Two-dimensional He, odd under reflection: from a local energy fitted at a few configurations to a proof

Electrons 1 and 2 move in the xy plane around a fixed nucleus of charge 2. Their distances from it are a and b, and from each other u, and ∇ acts on the coordinates of both. E is the lowest level with orbital angular momentum 0 whose spatial wave function is odd under y → −y. In atomic units
  H = −∇²/2 + V, with V = −2/a − 2/b + 1/u.
A large variational calculation gives E ≈ −1.27364 (computed), and the continuum for this symmetry starts at −8/9 (the symmetry rules out s orbitals). The task is to prove a lower bound without a basis set.

The configurations are |a − b| ≤ u ≤ a + b. The cosines of the triangle's angles at 1, 2 and the nucleus are c₁ = (a² + u² − b²)/(2au), c₂ = (b² + u² − a²)/(2bu) and c = (a² + b² − u²)/(2ab). The Cartesian coordinates x₁, y₁, x₂, y₂ are measured from the nucleus. The lowest state is unique and has no nodes beyond those that its symmetry forces, so it is χ times a function of a, b and u that is symmetric in a and b, where χ = x₁y₂ − y₁x₂. As ∇²χ = 0, ∇²(χf) = χΔf, where Δf = ∇²f + 2∇χ·∇f/χ. Then
  |∇a|² = 1, |∇b|² = 1, |∇u|² = 2, ∇a·∇b = 0, ∇a·∇u = c₁, ∇b·∇u = c₂, Δa = 3/a, Δb = 3/b, Δu = 6/u.

The local energy of φ = χ exp(−S) is
  W = Hφ/φ = V + ΔS/2 − |∇S|²/2.
For any state ψ of this form, integration by parts gives ⟨ψ|H − W|ψ⟩ = ∫|∇ψ − ψ∇φ/φ|²/2 ≥ 0, so E ≥ inf W (Barta's inequality). Here S must be finite inside the region. It may have cusps, but no kink across a surface, which would add a delta function to W. It is easy to choose the coefficients that maximize the lowest W on a sample of configurations, but that proves nothing, since the optimum tends to push W down wherever it is not sampled. So minimize W numerically to find a counterexample, a simple configuration where W is lower, add it to the sample, and optimize again. The coefficients are rounded one at a time, optimizing the rest again. Rounding can lower W a little. The final bound is a round number just below inf W, and its gap to E comes from the printed numbers. Where W can diverge, the constraint is that its leading coefficient is not negative. Limits are for ε → 0⁺.

Take S = α(a + b) + βu + γ(a²/(5 + a) + b²/(5 + b)) + δu²/(3 + u) + ηab/(a + b), for which
  ∂S/∂a = α + 2γa/(5 + a) − γa²/(5 + a)² + ηb/(a + b) − ηab/(a + b)²,
  ∂S/∂b = α + 2γb/(5 + b) − γb²/(5 + b)² + ηa/(a + b) − ηab/(a + b)²,
  ∂S/∂u = β + 2δu/(3 + u) − δu²/(3 + u)²,
  ΔS = 3α/a + 3α/b + 6β/u + 16δ/(3 + u) − 14δu/(3 + u)² + 4δu²/(3 + u)³ + 8γ/(5 + a) − 7γa/(5 + a)² + 2γa²/(5 + a)³ + 8γ/(5 + b) − 7γb/(5 + b)² + 2γb²/(5 + b)³ + 3ηa/(b(a + b)) + 3ηb/(a(a + b)) − 5ηa/(a + b)² − 5ηb/(a + b)² + 4ηab/(a + b)³.
The last three terms of S were picked by scanning about 40 simple ones, with constants sized from the variational wave function. That scan already optimized S over all configurations, and proved E ≥ −1.366 with
  S = 1.275(a + b) − 0.29u − 0.37(a²/(5 + a) + b²/(5 + b)) + 0.3u²/(3 + u) + 0.23ab/(a + b).
Here the coefficients are found again from a sample, and the known optimum's gap to E sets how finely to round, and when to stop.

Begin with a sample of typical configurations, drawn at random from the variational wave function and moved to the nearest points of a coarse grid:
  a = 2.7, b = 1.7, u = 4 (129° apart as seen from the nucleus): W ≈ −1.667 + 1.438α + 0.75β + 0.8501γ + 0.6647δ + 0.2957η − (α + 0.8987β + 0.5107γ + 0.7336δ + 0.2629η)² − (0.4386β + 0.007055γ + 0.358δ − 0.01185η)² − (0.06726γ − 0.113η)²
  a = 1.5, b = 1, u = 2.5 (in line on opposite sides of the nucleus): W ≈ −2.933 + 2.5α + 1.2β + 1.073γ + 0.9512δ + 0.492η − (α + β + 0.3569γ + 0.7025δ + 0.26η)² − (0.05136γ − 0.1η)²
  a = 3, b = 2, u = 3 (71° apart as seen from the nucleus): W ≈ −1.333 + 1.25α + β + 0.7937γ + 0.8333δ + 0.246η − (α + 0.5556β + 0.5496γ + 0.4167δ + 0.26η)² − (0.8315β + 0.01598γ + 0.6236δ − 0.02673η)² − (0.05761γ − 0.09636η)²
  a = 1.2, b = 1, u = 2.2 (in line on opposite sides of the nucleus): W ≈ −3.212 + 2.75α + 1.364β + 1.116γ + 1.038δ + 0.4754η − (α + β + 0.3276γ + 0.6672δ + 0.2521η)² − (0.02204γ − 0.04545η)²
  a = 1.7, b = 1.7, u = 3 (124° apart as seen from the nucleus): W ≈ −2.02 + 1.765α + β + 0.9482γ + 0.8333δ + 0.2941η − (α + 0.8824β + 0.4431γ + 0.6618δ + 0.25η)² − (0.4706β + 0.3529δ)²
  a = 5.5, b = 2.5, u = 6 (89° apart as seen from the nucleus): W ≈ −0.997 + 0.873α + 0.5β + 0.625γ + 0.469δ + 0.239η − (α + 0.655β + 0.664γ + 0.582δ + 0.285η)² − (0.756β + 0.0366γ + 0.672δ − 0.0631η)² − (0.102γ − 0.177η)²

Round 1. The best coefficients for the sample are about η = −1.8, δ = 4.4, γ = −1.3, β = −3.75 and α = 1.914, and the lowest W in it is then −0.862. That is above the computed E, so W must be lower somewhere else.
A counterexample is a = 1 + ε, b = 1, u = ε (electrons 1 and 2 together), where
  εW → 3β + 1.
With these coefficients that is −10, so W → −∞. Add it to the sample.

Round 2. The best coefficients for the sample are about η = −2.7, δ = 0.11, γ = −0.85, β = −0.33 and α = 2.093, and the lowest W in it is then −0.981. That is above the computed E, so W must be lower somewhere else.
A counterexample is a = 4 + ε, b = ε, u = 4 (electron 2 at the nucleus, in line on the same side of the nucleus), where
  εW → 3α/2 + 3η/2 − 2.
With these coefficients that is −2.9, so W → −∞. Add it to the sample.

Round 3. The best coefficients for the sample are about η = −0.17, δ = 0.15, γ = −0.65, β = −0.33 and α = 1.504, and the lowest W in it is then −1.215. That is above the computed E, so W must be lower somewhere else.
A counterexample is a = 4.1, b = 0.1, u = 4 (in line on the same side of the nucleus), where
  W ≈ −20.238 + 15.366α + 0.75β + 1.0595γ + 0.66472δ + 14.067η − (α + 0.36847γ + 0.47676η)² − (β + 0.32964γ + 0.81633δ − 0.47619η)².
With these coefficients that is −1.872. Add it to the sample.

Round 4. The best coefficients for the sample are about η = −0.11, δ = 0.16, γ = −0.65, β = −0.33 and α = 1.496, and the lowest W in it is then −1.225. That is above the computed E, so W must be lower somewhere else.
A counterexample is a = 2, b = 1, u = 1 (in line on the same side of the nucleus), where
  W ≈ −2 + 2.25α + 3β + 1.014γ + 1.594δ + 0.5648η − (α + 0.3977γ + 0.2778η)² − (β + 0.09212γ + 0.4375δ − 0.1667η)².
With these coefficients that is −1.638. Add it to the sample.

Round 5. The best coefficients for the sample are about η = 0.12, δ = 0.098, γ = −0.16, β = −0.203 and α = 1.25, and the lowest W in it is then −1.260. That is above the computed E, so W must be lower somewhere else.
A counterexample is a = 1/ε + 2, b = 2, u = 1/ε (electron 1 far away, in line on the same side of the nucleus), where
  W tends to about −1 + 0.75α + 0.44γ + 0.75η − (α + 0.745γ + 0.5η)² − (β + 0.255γ + δ − 0.5η)².
With these coefficients that is −1.503. Add it to the sample.

Round 6. The best coefficients for the sample are about η = −0.23, δ = −0.23, γ = −0.75, β = −0.02 and α = 1.613, and the lowest W in it is then −1.282.
A counterexample is a = 5.4, b = 0.4, u = 5 (in line on the same side of the nucleus), where
  W ≈ −5.1704 + 4.0278α + 0.6β + 0.92954γ + 0.55078δ + 3.1016η − (α + 0.45576γ + 0.43579η)² − (β + 0.3131γ + 0.85938δ − 0.43103η)².
With these coefficients that is −1.719. Add it to the sample.

Round 7. The best coefficients for the sample are about η = 0.087, δ = 0.28, γ = −0.45, β = −0.3 and α = 1.38, and the lowest W in it is then −1.315.
A counterexample is a = 4, b = 1, u = 3 (in line on the same side of the nucleus), where
  W ≈ −2.167 + 1.875α + β + 0.8676γ + 0.8333δ + 0.839η − (α + 0.4985γ + 0.34η)² − (β + 0.1929γ + 0.75δ − 0.3η)².
With these coefficients that is −1.409. Add it to the sample.

Round 8. The best coefficients for the sample are about η = 0.17, δ = 0.37, γ = −0.28, β = −0.33 and α = 1.246, and the lowest W in it is then −1.335.
A counterexample is a = 0.5ε, b = 0.5ε, u = ε (both at the nucleus, in line on opposite sides of the nucleus), where
  εW → 6α + 3β + η − 7.
With these coefficients that is −0.34, so W → −∞. Add it to the sample.

Round 9. The best coefficients for the sample are about η = 0.1, δ = 0.37, γ = −0.38, β = −0.33 and α = 1.32, and the lowest W in it is then −1.340.
A counterexample is a = 1/ε + 1, b = 1, u = 1/ε + 2 (electron 1 far away, in line on opposite sides of the nucleus), where
  W tends to about −2 + 1.5α + 0.574γ + 1.5η − (α + β + 0.653γ + δ + 0.5η)² − (0.347γ − 0.5η)².
With these coefficients that is −1.471. Add it to the sample.

Round 10. The best coefficients for the sample are about η = 0.11, δ = 0.35, γ = −0.47, β = −0.333 and α = 1.32, and the lowest W in it is then −1.350.
A counterexample is a = 0.3, b = 0.2, u = 0.1 (in line on the same side of the nucleus), where
  W ≈ −6.6667 + 12.5α + 30β + 1.4616γ + 2.5085δ + 2.46η − (α + 0.092724γ + 0.26η)² − (β + 0.01728γ + 0.063476δ − 0.1η)².
With these coefficients that is −1.507. Add it to the sample.

Round 11. The best coefficients for the sample are about η = 0.12, δ = 0.34, γ = −0.46, β = −0.325 and α = 1.32, and the lowest W in it is then −1.351.
A counterexample is a = 1.5, b = 0.5, u = 1 (in line on the same side of the nucleus), where
  W ≈ −4.3333 + 4α + 3β + 1.1702γ + 1.5938δ + 1.4375η − (α + 0.29092γ + 0.3125η)² − (β + 0.11737γ + 0.4375δ − 0.25η)².
With these coefficients that is −1.417. Add it to the sample.

Round 12. The best coefficients for the sample are about η = 0.15, δ = 0.27, γ = −0.37, β = −0.269 and α = 1.28, and the lowest W in it is then −1.354.
A counterexample is a = 3.5, b = 0.5, u = 3 (in line on the same side of the nucleus), where
  W ≈ −4.24 + 3.43α + β + 0.992γ + 0.833δ + 2.11η − (α + 0.414γ + 0.391η)² − (β + 0.24γ + 0.75δ − 0.375η)².
With these coefficients that is −1.394. Add it to the sample.

Round 13. The best coefficients for the sample are about η = 0.19, δ = 0.3, γ = −0.38, β = −0.292 and α = 1.282, and the lowest W in it is then −1.354.
A counterexample is a = 3.1, b = 0.7, u = 2.4 (in line on the same side of the nucleus), where
  W ≈ −3.09 + 2.63α + 1.25β + 0.976γ + 0.979δ + 1.26η − (α + 0.425γ + 0.35η)² − (β + 0.194γ + 0.691δ − 0.316η)².
With these coefficients that is −1.378. Add it to the sample.

Round 14. The best coefficients for the sample are about η = 0.28, δ = 0.34, γ = −0.39, β = −0.324 and α = 1.282, and the lowest W in it is then −1.358.
A counterexample is a = 1/ε + 1.5, b = 1.5, u = 1/ε + 3 (electron 1 far away, in line on opposite sides of the nucleus), where
  W tends to about −1.333 + α + 0.4993γ + η − (α + β + 0.7041γ + δ + 0.5η)² − (0.2959γ − 0.5η)².
With these coefficients that is −1.385. Add it to the sample.

Round 15. The best coefficients for the sample are about η = 0.28, δ = 0.31, γ = −0.39, β = −0.302 and α = 1.277, and the lowest W in it is then −1.360.
No configuration is much lower now. With S = 1.277(a + b) − 0.302u − 0.39(a²/(5 + a) + b²/(5 + b)) + 0.31u²/(3 + u) + 0.28ab/(a + b), the inequality W ≥ −1.372, with its denominators cleared, was verified rigorously for all configurations by Bernstein subdivision. That proves E ≥ −1.372, which leaves a gap of 0.098 to the computed E. This bound is worse than the −1.366 that the scan had already proved. Without rounding, the lowest W in the sample could reach −1.360 (computed). So no coefficients can give more than about that, and the rest of the gap needs more terms.